The mixture A₄B in a two-dimensional trap, with Gaussian forces

Four bosons A of mass 1 and one particle B of mass 4 move in ℝ², each with p²/2m + ½mx² (ħ = ω = 1). A pair at distance r has V = 0.5 exp(−r²/2.25) for AA and V = −1.5 exp(−r²/2.25) for AB. E is the ground-state energy.

Bounds, including those on the pairs' levels, are rounded outwards (lower ones down, upper ones up). The gap and percentages come from the printed numbers.

The total mass is 4 + 4 = 8. Post's identity makes H − 1 a sum of pair terms ½wp² + ½kr² + V, with k = mm′/8 and w = (m + m′)²/(8mm′). Bazley's projection certifies their levels.
pair | number | k | w | √(wk) | first order | level ≥
AA | 6 | 1/8 | 1/2 | 0.2500 | 0.2500 + 0.2647 | 0.4755
AB | 4 | 1/2 | 25/32 | 0.6250 | 0.6250 − 0.9643 | −0.4201
So E ≥ 1 + 6 × 0.4755 − 4 × 0.4201 = 2.1726.

The internal kinetic energy of A₄ can be reshared, since any normalized mix of pᵢ − P/N, pⱼ − P′/N′ and two species' relative momentum is conjugate to r, with P and P′ their total momenta. A share s from N bosons of total mass M gives like pairs w = 4s/M, and n unlike pairs √w = Σ√(s(N − 1)²/Mn) + √((M + M′)²/8MM′n). A gives 0.12 (was 1/2) to AA and 0.88 (was 1/2) to AB (0.24 s to optimize).
pair | w, rounded down | √(wk) | first order | level ≥
AA | 0.12 × 1 ≥ 0.12000 | 0.1225 | 0.1225 + 0.3483 | 0.3994
AB | [√(0.88 × 9/16) + √(1/8)]² ≥ 1.1174 | 0.7475 | 0.7475 − 0.9012 | −0.2324
Now E ≥ 1 + 6 × 0.3994 − 4 × 0.2324 = 2.4668.

From above take exp(−½Σar²), with a = 0.075 for AA and 0.75 for AB. A pair has ⟨r²⟩ = R and ⟨exp(−r²/2.25)⟩ = (1 + R/2.25)^(−1), where R is its resistance in a network of conductances a. Modes within A have stiffness 4 × 0.075 + 1 × 0.75 = 1.05. Energies are rounded up.
pair | R | (1/2)a(1/m + 1/m′) | (1/2)kR | ⟨V⟩ | all such pairs
AA | 2/1.05 ≈ 1.905 | 0.0750 | 0.1191 | 0.2708 | 2.7894
AB | (3/4)/1.05 + 1/3.000 ≈ 1.04762 | 0.4688 | 0.2620 | −1.0234 | −1.1704
With the centre of mass, E ≤ 2.6190.

So 2.4668 ≤ E ≤ 2.6190. The gap 0.1522 is 2.7% of the trial state's Σ|⟨V⟩| = 5.72, and resharing closed 66% of Post's. Gaussians of the unrounded widths overshoot the reshared levels by totals of 0.1320 for AA and 0.0172 for AB, leaving 0.0030 for the trial state's extra kinetic energy and rounding. Attraction wins, as E is below the free 5. Without the trap this state has internal energy −0.143 or less, so some of the atoms bind by themselves.

Changing only AB gives:
V for AB | A's share to AB | Post | reshared | upper
1.5 exp(−r²/2.25) | 0.43 | 9.701 | 9.705 | 9.856
−0.75 exp(−r²/2.25) | 0.83 | 4.334 | 4.503 | 4.614
−3 exp(−r²/2.25) | 0.925 | −2.427 | −1.877 | −1.641